Casimir bounds for V₁₃ as a polyhedron of 14 triangles and 4 quadrilaterals

All 13 sites are V⁴⁺ (s = 1/2). H = Σ J Sᵢ·Sⱼ over 29 bonds (model values, cm⁻¹):
J = 100 on the path 1–2–…–13, 1–3, 1–6, 2–6, 2–13, 3–5, 3–13, 4–8, 4–9, 5–7, 5–8, 6–13, 7–12, 8–12, 9–11, 9–13, 10–12, 11–13
Bound E₀, the lowest of its 8192 energies, by splitting H into solvable pieces.

Bounds are rounded outwards (lower ones down, upper ones up). Gaps, the slack and its shares come from the printed numbers.

If H is a sum of pieces, E₀ is at least the sum of their lowest eigenvalues. S(A) sums the spins on the sites A, so S(A)² = Σ s(s+1) + 2Σ Sᵢ·Sⱼ. Two such spins of sizes a and b, coupled to c (written a ⊗ b → c), have S(A)·S(B) = [c(c+1) − a(a+1) − b(b+1)]/2. Images are under the 4 symmetries generated by (3 6)(4 7)(9 12) and (1 10)(2 11)(3 9)(5 8)(6 12).

Minimizing each bond, E₀ ≥ −29×100×(1/2)×(1/2 + 1) = −2175. That would need S₁₃·S(2,3,6,9,11,12) = −6×0.75 = −4.5, below its minimum −2.

A star is a site with some of its neighbours. A linear program shares the couplings among stars:
  50 S₁₃·S(2,3,6,9,11,12) ≥ −50×(1/2)×(3 + 1) = −100
  50 S₃·S(1,2,4,5,13) ≥ −50×(1/2)×(5/2 + 1) = −87.5; likewise S₆·S(1,2,5,7,13), S₉·S(4,8,10,11,13) and S₁₂·S(7,8,10,11,13)
  50 S₅·S(3,4,6,7,8) ≥ −50×(1/2)×(5/2 + 1) = −87.5; likewise S₈·S(4,5,7,9,12)
  50 S₂·S(1,3,6,13) ≥ −50×(1/2)×(2 + 1) = −75; likewise S₁₁·S(9,10,12,13)
  50 S₄·S(3,5,8,9) ≥ −50×(1/2)×(2 + 1) = −75; likewise S₇·S(5,6,8,12)
  50 S₁·S(2,3,6) ≥ −50×(1/2)×(3/2 + 1) = −62.5; likewise S₁₀·S(9,11,12)
Pairs in several pieces get their full J: 2×50 = 100 on 1–2, 1–3, 2–3, 2–13, 3–4, 3–5, 3–13, 4–5, 5–8 (and pairs equivalent by symmetry). So E₀ ≥ −100 − 4×87.5 − 2×87.5 − 2×75 − 2×75 − 2×62.5 = −1050. No weights do better: ⟨Sᵢ·Sⱼ⟩ = −0.375 on 1–2, 3–13; −0.4375 on 1–3, 2–3; −0.25 on 2–13, 3–4, 3–5, 5–8; −0.5 on 4–5 (and images) obeys all such inequalities at this energy. But it makes S(1,2,3)² = 2.25 + 2×(−0.375 − 2×0.4375) = −0.25, below its minimum 0.75.

Adding triangles:
  50 S₃·S(1,4,5,13) ≥ −50×(1/2)×(2 + 1) = −75; likewise S₆·S(1,5,7,13), S₉·S(4,8,10,13) and S₁₂·S(7,8,10,13)
  25 S(1,2,3)² ≥ 25×(1/2)×(3/2) = 18.75; likewise S(1,2,6)², S(9,10,11)² and S(10,11,12)²
  25 S(2,3,13)² ≥ 25×(1/2)×(3/2) = 18.75; likewise S(2,6,13)², S(9,11,13)² and S(11,12,13)²
  25 S(3,4,5)² ≥ 25×(1/2)×(3/2) = 18.75; likewise S(4,8,9)², S(5,6,7)² and S(7,8,12)²
  25 S(4,5,8)² ≥ 25×(1/2)×(3/2) = 18.75; likewise S(5,7,8)²
Pairs in several pieces get their full J: 2×50 = 100 on 1–2, 1–3, 2–3, 2–13, 3–4, 3–5, 3–13, 4–5, 5–8 (and pairs equivalent by symmetry). Subtract the squares' s(s+1) terms, 1050×0.75 = 787.5. So E₀ ≥ −4×75 + 4×18.75 + 4×18.75 + 4×18.75 + 2×18.75 − 787.5 = −825. Bicliques such as S(3,6)·S(1,2,5,13) gain nothing.

Any state's mean energy bounds E₀ from above. A collinear state with 3, 5, 6, 9, 12 down frustrates 1–2, 2–13, 3–5, 4–8, 5–6, 7–8, 10–11, 11–13 and gives −21×25 + 8×25 = −325. In a coupled state Sᵢ acts as gᵢS(A) (projection theorem), with g = 1 at first. Joining A to B adds the energy K times the product S(A)·S(B), where K = Σ J gᵢgⱼ over the bonds between them:
  Align S(1,13) to 1: g = 1/2.
  Align S(6,8) to 1: g = 1/2.
  Align S(9,12) to 1: g = 1/2.
  Align S(10,11) to 1: g = 1/2, inner bonds 100×0.25 = 25.
  S(6,8) with S₇, 1 ⊗ 1/2 → 1/2: product (0.75 − 2 − 0.75)/2 = −1, K = 2×100×(1/2) = 100, energy −100; g scales by (2 − 1)/0.75 = 4/3 and −1/3.
  S₃ with S(6,7,8), 1/2 ⊗ 1/2 → 1: product (2 − 0.75 − 0.75)/2 = 0.25, K = 0, energy 0; g scales by 1/2 and 1/2.
  S(3,6,7,8) with S₅, 1 ⊗ 1/2 → 1/2: product (0.75 − 2 − 0.75)/2 = −1, K = 100×(1/2) + 2×100×(1/3) + 100×(−1/6) = 100, energy −100; g scales by (2 − 1)/0.75 = 4/3 and −1/3.
  S(1,13) with S₂, 1 ⊗ 1/2 → 1/2: product (0.75 − 2 − 0.75)/2 = −1, K = 2×100×(1/2) = 100, energy −100; g scales by (2 − 1)/0.75 = 4/3 and −1/3.
  S(1,2,13) with S₄, 1/2 ⊗ 1/2 → 1: product (2 − 0.75 − 0.75)/2 = 0.25, K = 0, energy 0; g scales by 1/2 and 1/2.
  S(1,2,4,13) with S(3,5,6,7,8), 1 ⊗ 1/2 → 1/2: product (0.75 − 2 − 0.75)/2 = −1, K = 850/9, energy −850/9; g scales by (2 − 1)/0.75 = 4/3 and −1/3.
  S(1…8,13) with S(10,11), 1/2 ⊗ 1 → 3/2: product (3.75 − 0.75 − 2)/2 = 0.5, K = 100×(4/9)×(1/2) = 200/9, energy 100/9; g scales by (0.75 + 0.5)/3.75 = 1/3 and 2/3.
  S(1…8,10,11,13) with S(9,12), 3/2 ⊗ 1 → 1/2: product (0.75 − 3.75 − 2)/2 = −2.5, K = 100×(2/9)×(1/2) + 100×(2/81)×(1/2) + 2×100×(−4/81)×(1/2) + 4×100×(1/3)×(1/2) + 2×100×(4/27)×(1/2) = 800/9, energy −2000/9.
So E₀ ≤ 25 − 3×100 − 850/9 + 100/9 − 2000/9 = −5225/9, with S = 1/2.

method | certified E₀ | relative gap to −639.68
29 bonds | ≥ −2175.00 | 240%
+ 265 stars | ≥ −1050.00 | 64%
+ 14 triangles | ≥ −825.00 | 29%
+ 35 bicliques | ≥ −825.00 | 29%
+ mixtures of S(A)², S(B)², S(A)·S(B) on pairs, ≤ 6 connected sites, stars or bicliques (0.4 s) | ≥ −748.77 | 17%
SDP, ⟨O†O⟩ ≥ 0 for O linear in the spins (29 moments, <0.1 s) | ≥ −1172.42 | 83%
SDP, O quadratic (632 moments, 0.5 s) | ≥ −673.04 | 5.2%
collinear | ≤ −325.00 | 49%
coupled | ≤ −580.55 | 9.2%
diagonalization (blocks ≤ 572, 0.2 s) | −639.69 to −639.68 | 0

Uncertified ⟨Sᵢ·Sⱼ⟩, averaged over images, in the ground state (coupled state in brackets): −0.209 (−0.125) on 1–2, −0.383 (−0.301) on 1–3, −0.024 (−0.162) on 2–3, −0.267 (−0.194) on 2–13, −0.344 (−0.285) on 3–4, −0.148 (−0.177) on 3–5, −0.234 (−0.185) on 3–13, −0.104 (−0.097) on 4–5, −0.500 (−0.333) on 5–8. The last split's slack, −639.68 + 825 = 185.32, divides among its pieces by how far their means in that state (from unrounded correlations) exceed their minima:
piece | mean | minimum | share with images
50 S₃·S(1,4,5,13) | −55.4 | −75 | 42%
25 S(2,3,13)² | 30 | 18.75 | 24%
25 S(3,4,5)² | 26.5 | 18.75 | 17%
25 S(1,2,3)² | 25.4 | 18.75 | 14%
25 S(4,5,8)² | 20.9 | 18.75 | 2%
Rounding makes the shares total 99%.

Diagonalization finds S = 1/2 for the ground state. It puts other total spins, led by 3/2, above −592.52, so at least 47.16 cm⁻¹ higher.